Three electrons in a triple well, in one dimension

Three electrons (ħ = m = 1) move in the continuum on the whole line, in the potential v(x) = −5 exp(−(x + 2.5)²/0.5625) − 5 exp(−(x − 0.5)²/0.5625) − 6 exp(−(x − 2.5)²/0.5625). They have the softened Coulomb repulsion w(r) = 1/√(r² + 1). E is the lowest doublet, and E′ the lowest quartet.

Bounds, including those on v, orbital energies and Onsager's cost, are rounded outwards (lower ones down, upper ones up). Gaps and the percentage recovered come from the printed numbers.

Cutting the line at ±6 with Neumann conditions can only lower E, and v ≥ −0.001 outside. With one, two or three electrons out there, their repulsion dropped and the rest bounded as below, the energy is at least −7.334 − 0.001 = −7.335, −4.094 − 2 × 0.001 = −4.096 or −3 × 0.001 = −0.003. So a lower bound for |x| < 6 holds on the whole line, up to −7.335.

Inside the cuts, orbitals 1 to 4 have energies of at least −4.094, −3.269, −3.224, −1.184. Dropping w gives E ≥ −2 × 4.094 − 3.269 = −11.457.

Onsager: w is positive definite, so the three electrons with countercharges 0.9, 0.4 and 1.6 at −2.5, 0.5 and 2.5 have energy ≥ 0, self-terms included. In place of their repulsion, v gains 0.9w(|x + 2.5|) + 0.4w(|x − 0.5|) + 1.6w(|x − 2.5|), at a cost of ½(3 + 0.9² + 0.4² + 1.6²)w(0) + 0.64w(2) + 0.36w(3) + 1.44w(5) ≤ 3.948. The new levels inside the cuts give E ≥ −2 × 2.260 − 1.945 − 3.948 = −10.413, recovering 80% of w's effect (about 1.31).

A preliminary trial state gives E ≤ −10.14. Bazley's inequality w ≥ P[P(w + c)⁻¹P]⁻¹P − c holds for any projection P and shift c > 0. If P keeps the orbital products with energy under the cutoff −10.14 + 3c, all others stay at or above −10.14, and a finite matrix gives the bound. Projected singly, the pairs in the orbitals (1,1,2), even or odd under exchange, would trade means for harmonic means:
pair | number | ⟨w⟩ | 1/⟨1/(w + 0.5)⟩ − 0.5
(1,1) even | 1 | 0.872 | 0.854
(1,2) odd | 1.5 | 0.486 − 0.027 ≈ 0.459 | 0.439
(1,2) even | 0.5 | 0.486 + 0.027 ≈ 0.513 | 0.477
First order is about −11.457 + 0.872 + 1.5 × 0.459 + 0.5 × 0.513 ≈ −9.640. The cutoff −8.64 keeps ten doublets and gives −10.152. The best trial state's main configurations in the first eight orbitals have these uncertified weights.
orbitals | energy | in that matrix's lowest state | in the best trial state
(1,1,3) | −2 × 4.094 − 3.224 = −11.412 | 0.9035 | 0.9029
(1,1,2) | −2 × 4.094 − 3.269 = −11.457 | 0.0854 | 0.0848
(1,2,3) | −4.094 − 3.269 − 3.224 = −10.587 | 0.0097 | 0.0103
(2,2,3) | −2 × 3.269 − 3.224 = −9.762 | 0.0005 | 0.0005
(1,2,2) | −4.094 − 2 × 3.269 = −10.632 | 0.0004 | 0.0004
(1,3,3) | −4.094 − 2 × 3.224 = −10.542 | 0.0003 | 0.0003
all others | – | 0.0002 | 0.0008

Rayleigh–Ritz with walls at ±6 gives upper bounds, and gaps are relative to w's effect, 1.31.
c | cutoff | Neumann states | lower | upper | gap | time
0.5 | −8.64 | 10 | −10.1519 | −10.1425 | 0.72% | 40 ms
1 | −7.14 | 34 | −10.1484 | −10.1439 | 0.34% | 40 ms
2 | −4.14 | 125 | −10.14564 | −10.14481 | 0.063% | 60 ms
3 | −1.14 | 328 | −10.14523 | −10.14501 | 0.017% | 0.11 s
5 | 4.86 | 1029 | −10.145095 | −10.145066 | 0.0022% | 0.59 s
So −10.145095 ≤ E ≤ −10.145066. The trial state has ⟨Σw⟩ ≈ 1.26 and largest natural occupations 1.998, 1.000, 0.002, under 0.001, with 1.00, 0.15 and 1.85 electrons nearest to x = −2.5, 0.5 and 2.5.

The same method encloses the other state.
state | bound without w (inside the cuts) | main orbitals and weight | lower | upper | minus E
lowest quartet | −10.587 | (1,2,3), over 99% | −9.589686 | −9.589670 | [0.555380, 0.555425]

Other repulsions give:
w | E | E′ − E
0.1/√(r² + 1) | [−11.29119, −11.29117] | [0.80529, 0.80532]
0.25/√(r² + 1) | [−11.09559, −11.09556] | [0.75961, 0.75966]
0.5/√(r² + 1) | [−10.77690, −10.77681] | [0.69024, 0.69035]
1.5/√(r² + 1) | [−9.52251, −9.52220] | [0.42698, 0.42731]